Band gap of a local-pseudopotential model of virtual-crystal In0.8Al0.2As in the zincblende structure

The lattice is face-centred cubic (F4̄3m), with a = 5.96 Å. In conventional axes, a primitive cell has In0.8Al0.2 at (0, 0, 0), and As at (1/4, 1/4, 1/4). Reciprocal vectors G = (h, j, l) have integer entries that are all even or all odd, and a position τ has phase G·τ = 2π(hτ₁ + jτ₂ + lτ₃).

In eV, an electron has H = 4.23 |k + G|² + V, where |G|² = h² + j² + l², with no spin–orbit coupling and no cutoff on G. V(G) is the mean of w exp(−iG·τ) over the two atoms' positions τ. The model's form factors w vanish except at these G and their images under symmetry:

G | G² | w of In0.8Al0.2 | w of As
(1, 1, 1) | 3 | −1.93 | −4.05
(2, 0, 0) | 4 | −1.46 | −2.88
(2, 2, 0) | 8 | 0.5 | −0.35
(3, 1, 1) | 11 | 1.03 | 0.44

The lowest four bands Eₙ(k) are filled. Bound the gap Δ = min E₅(k) − max E₄(k) over the whole zone.

Bounds on V, |k| and the bands are rounded outwards (lower ones down, upper ones up), and scaled squared distances up. Unless stated otherwise, percentages and bounds on Δ come from the printed numbers.

Each species' structure factor gives the Fourier coefficients:

G | count | Σ exp(−iG·τ), In0.8Al0.2 | Σ exp(−iG·τ), As | V(G)
(1, 1, 1) | 8 | 1 | i | −0.965 − 2.025i
(2, 0, 0) | 6 | 1 | −1 | 0.71
(2, 2, 0) | 12 | 1 | 1 | 0.075
(3, 1, 1) | 24 | 1 | −i | 0.515 − 0.22i

With their counts, the sizes add up to about 36.5, and subdividing the cell proves V ≥ −16.6. Symmetry and time reversal leave 1/48 of the zone, a polyhedron with corners Γ = (0, 0, 0), L = (1/2, 1/2, 1/2), X = (1, 0, 0), U = (1, 1/4, 1/4), K = (3/4, 3/4, 0) and W = (1, 1/2, 0). There |k| ≤ 1.119, so beyond a cutoff H ≥ d(G) = 4.23(|G| − 1.119)² − 16.6. Once every d exceeds 13, the Ritz matrix minus Σ V|G⟩⟨G|V/(d − 13) over omitted waves (Schur) is a lower matrix, whose levels below 13 eV are lower bounds. Where a coarse search puts the edges, the two matrices give:

waves | next G² | least d | E₄ at Γ | E₅ at Γ
27 | 11 | 4 | ≤ 7.87, no lower bound | ≤ 8.86, no lower bound
59 | 16 | 19 | [7.15, 7.44] | [8.15, 8.43]
137 | 27 | 54 | [7.376, 7.389] | [8.3799, 8.3886]
283 | 43 | 109 | [7.383486, 7.383577] | [8.385021, 8.385094]

With 283 waves, the main points of the zone have these levels.

k | levels for V = 0 | lower bands, roughly | E₄ | E₅
Γ | 0, 12.69 (×8) | −3.8, 7.4, 7.4 | [7.38, 7.39] | [8.38, 8.39]
L | 3.17 (×2), 11.63 (×6) | −2.8, 2.4, 6.7 | [6.65, 6.66] | [9.13, 9.14]
X | 4.23 (×2), 8.46 (×4) | −2.4, 2.3, 5.5 | [5.54, 5.55] | [9.44, 9.45]
W | 5.29 (×4), 13.75 (×4) | −2.4, 2.5, 4.8 | [5.09, 5.10] | [12.19, 12.20]
U | 4.76 (×3), 8.99 (×2) | −2.4, 2.5, 4.6 | [5.85, 5.86] | [9.99, 10.00]

In between, H(k) − 4.23|k|² is affine in k. So on a tetrahedron, the top Ritz value in the centre's four valence states is convex, and its corner values bound E₄ from above. For E₅, add to the lower matrix a large multiple of the projector on the centre's four lowest states. That has rank four, so the least eigenvalue μ is still at most E₅. For any point c, μ − 4.23|k − c|² is concave in k, so its least value at the corners bounds the whole cell. With rounded entries, twelve tetrahedra give E₅ ≥ 7.97:

corners (worst 6 cells) | μ there | c | 4.23 × squared distance to c | least difference
Γ, (1/2, 0, 0), (1/2, 1/8, 1/8), (1/2, 1/4, 0) | 7.97, 10.02, 10.35, 10.73 | Γ | 0, 1.06, 1.19, 1.33 | 7.97
Γ, (1/4, 1/4, 1/4), (1/2, 1/8, 1/8), (1/2, 1/4, 0) | 7.99, 9.13, 10.36, 10.79 | Γ | 0, 0.80, 1.19, 1.33 | 7.99
Γ, (1/4, 1/4, 1/4), (3/8, 3/8, 0), (1/2, 1/4, 0) | 8.00, 9.18, 10.63, 10.93 | Γ | 0, 0.80, 1.19, 1.33 | 8.00
(1/2, 1/4, 0), L, K, W | 10.77, 8.31, 9.62, 11.71 | (0.52, 0.52, 0.46) | 1.21, 0.02, 1.35, 1.88 | 8.27
(1/2, 1/4, 0), L, U, W | 10.82, 8.30, 9.56, 11.72 | (0.55, 0.47, 0.47) | 1.15, 0.02, 1.27, 1.80 | 8.28
(1/2, 1/8, 1/8), L, U, (1/2, 1/4, 0) | 10.35, 8.41, 9.64, 10.72 | (0.56, 0.47, 0.47) | 1.03, 0.03, 1.23, 1.16 | 8.38

Conversely, E₄ ≥ 7.383486 at Γ and E₅ ≤ 8.385094 there too, so Δ ≤ 1.001608. The slack is the distance to that, as a share of its size. Now bisect the worst cell repeatedly, each half keeping its parent's bound if that is better. Here the corner values and distances aren't rounded.

tetrahedra | max E₄ ≤ | min E₅ ≥ | Δ ≥ | slack | time
3 + 3 | 10.76 | 7.29 | −3.47 | 446% | 0.5 s
12 + 12 | 8.58 | 7.97 | −0.61 | 161% | 2.9 s
50 + 50 | 7.55 | 8.35 | 0.80 | 20% | 15 s
200 + 200 | 7.3888 | 8.3850 | 0.9962 | 0.54% | 60 s
600 + 200 | 7.38364 | 8.38502 | 1.00138 | 0.023% | 80 s

So 1.00138 ≤ Δ ≤ 1.001608 eV in this model. Before rounding, the cutoff's uncertainty in the two levels behind the upper bound makes up 73% of this interval. Discarding the cells whose bounds rule them out puts the maximum within 0.096 of Γ and the minimum within 0.0022 of Γ, up to symmetry. The direct gap at Γ is at most 8.385094 − 7.383486 = 1.001608, and so within 0.000228 of Δ.

Measured from E₄ at Γ, band 5 at three of these points depends on the form factors as follows.

w set to 0 at | Γ | L | X
no shell | [0.99, 1.01] | [1.74, 1.76] | [2.05, 2.07]
G² = 3 | [0.00, 0.01] | [−0.74, −0.73] | [−3.56, −3.55]
G² = 4 | [0.86, 0.87] | [0.88, 0.89] | [0.94, 0.95]
G² = 8 | [0.78, 0.79] | [1.64, 1.65] | [2.05, 2.06]
G² = 11 | [0.00, 0.01] | [0.27, 0.28] | [1.17, 1.18]